Consistent marginals for the spin-(3/2, ½) Heisenberg bond-alternating chain

Each cell n ∈ ℤ has spins aₙ and bₙ of lengths 3/2 and ½ (ħ = 1), and

H = Σₙ [−aₙ·bₙ + 0.25 bₙ·aₙ₊₁].

Bound the ground-state energy per cell, e, by requiring a cluster's density matrix to look translation invariant.

Gaps and percentages come from the printed, rounded numbers, unless stated otherwise.

On the consecutive sites a₁, b₁, a₂, b₂, a₃, b₃ (written a₁…b₃), sharing each term equally among its copies gives

K = −(1/3) (a₁·b₁ + a₂·b₂ + a₃·b₃) + (1/8) (b₁·a₂ + b₂·a₃),

whose translates add up to H. The lowest sectors of K begin at −0.968 for total spin 1 (21 multiplets), −1.00247 for 2 (25) and −0.940 for 3 (20). So e ≥ −1.00247 (bounds are verified and rounded outwards). Averaged over translations, the true state has the same reduced density matrix (marginal) on a₁…b₂ and a₂…b₃, and minimizing ⟨K⟩ under that condition raises the bound to −0.99962. To see what matters, each row below requires one more operator to have the same mean on all its copies in the cluster. Each was picked for its gain and simplicity, from up to 13 tried at that step.

operator | copies' means in the previous optimal density matrix | e ≥ | part of the full gain so far | lost if only this row is dropped (from unrounded values)
aₙ·bₙ | 0.735, 0.726, 0.746 | −1.00016 | 81% | 69%
bₙ·bₙ₊₁ | −0.285, −0.277 | −1.00011 | 83% | 18%
aₙ·aₙ₊₁ | −2.742, −2.800 | −1.00001 | 86% | 15%
bₙ·aₙ₊₁ | −1.055, −1.048 | −0.99965 | 99% | 13%

The multipliers of these conditions add terms that cancel between translates. Rounded, they give the certificate

K′ = 0.02 a₁·b₁ − 1.04 a₂·b₂ + 0.02 a₃·b₃ + 0.055 b₁·a₂ + 0.195 b₂·a₃ − 0.085 b₁·b₂ + 0.085 b₂·b₃ + 0.025 a₁·a₂ − 0.025 a₂·a₃.

The lowest sectors of K′ begin at −0.991 for total spin 0, −0.996 for 1 and −0.99981 for 2. So e ≥ −0.99981. The last row's −0.99965 uses the multipliers before rounding, and the full −0.99962 uses all the conditions, in separate certificates.

Matrix-product states of bond dimension χ give e ≤ −0.968 (χ = 2), −0.984 (χ = 4), −0.988 (χ = 8), −0.9896 (χ = 16) and −0.9898 (χ = 32). The best product state found has −0.9375, so the correlation energy is about 0.0523. The table's three lower bounds impose no condition, equal means for the terms of H, and equal marginals. The gap from the third to −0.9898 is given relative to the correlation energy.

best cluster tried of each length | states | no condition | terms of H | marginals | gap | time
b₁a₂b₂ | 16 | −1.038 | −1.038 | −1.038 | 92% | 0.4 s
a₁…b₂ | 64 | −1.038 | −1.038 | −1.038 | 92% | 0.07 s
a₁…a₃ | 256 | −1.005 | −1.005 | −1.005 | 29% | 0.2 s
a₁…b₃ | 512 | −1.00247 | −1.00016 | −0.99962 | 19% | 0.2 s
b₁…b₄ | 1024 | −1.011 | −1.000 | −0.9995 | 19% | 0.3 s
a₁…b₄ | 4096 | −1.005 | −0.9998 | −0.9995 | 19% | 1 s

Hence −0.9995 ≤ e ≤ −0.9898. The lower bound comes from the marginals on b₁…b₄, by a separate certificate that is not printed. On a₁…b₄, operators outside H close 3% of the gap left at −0.9998.

uncertified mean | optimum on 6 spins | on 8 | trial state
aₙ·bₙ | 0.737 | 0.737 | 0.736
bₙ·aₙ₊₁ | −1.050 | −1.048 | −1.017
bₙ·bₙ₊₁ | −0.285 | −0.285 | −0.274
aₙ·aₙ₊₁ | −2.777 | −2.775 | −2.633

The optimum has entropy 2.33 bits on a₁…b₃ but 2.69 on a₁…b₂, a drop that no translation-invariant state can have. On a₁…b₄ the drop is 2.4 bits.

With coefficient g on O = bₙ·aₙ₊₁, equal marginals within b₁…b₄ and freshly optimized trial states with χ ≤ 16 give:

g | e ≥ | e ≤ | product state | gap | ⟨O⟩ at the optimum | in the trial state
0.125 | −0.8713 | −0.8659 | −0.8437 | 24% | −1.000 | −0.961
0.25 | −0.9995 | −0.9896 | −0.9375 | 19% | −1.048 | −1.016
0.375 | −1.133 | −1.119 | −1.031 | 16% | −1.085 | −1.059
0.5 | −1.271 | −1.253 | −1.125 | 14% | −1.113 | −1.092
0.75 | −1.554 | −1.533 | −1.313 | 9.5% | −1.152 | −1.139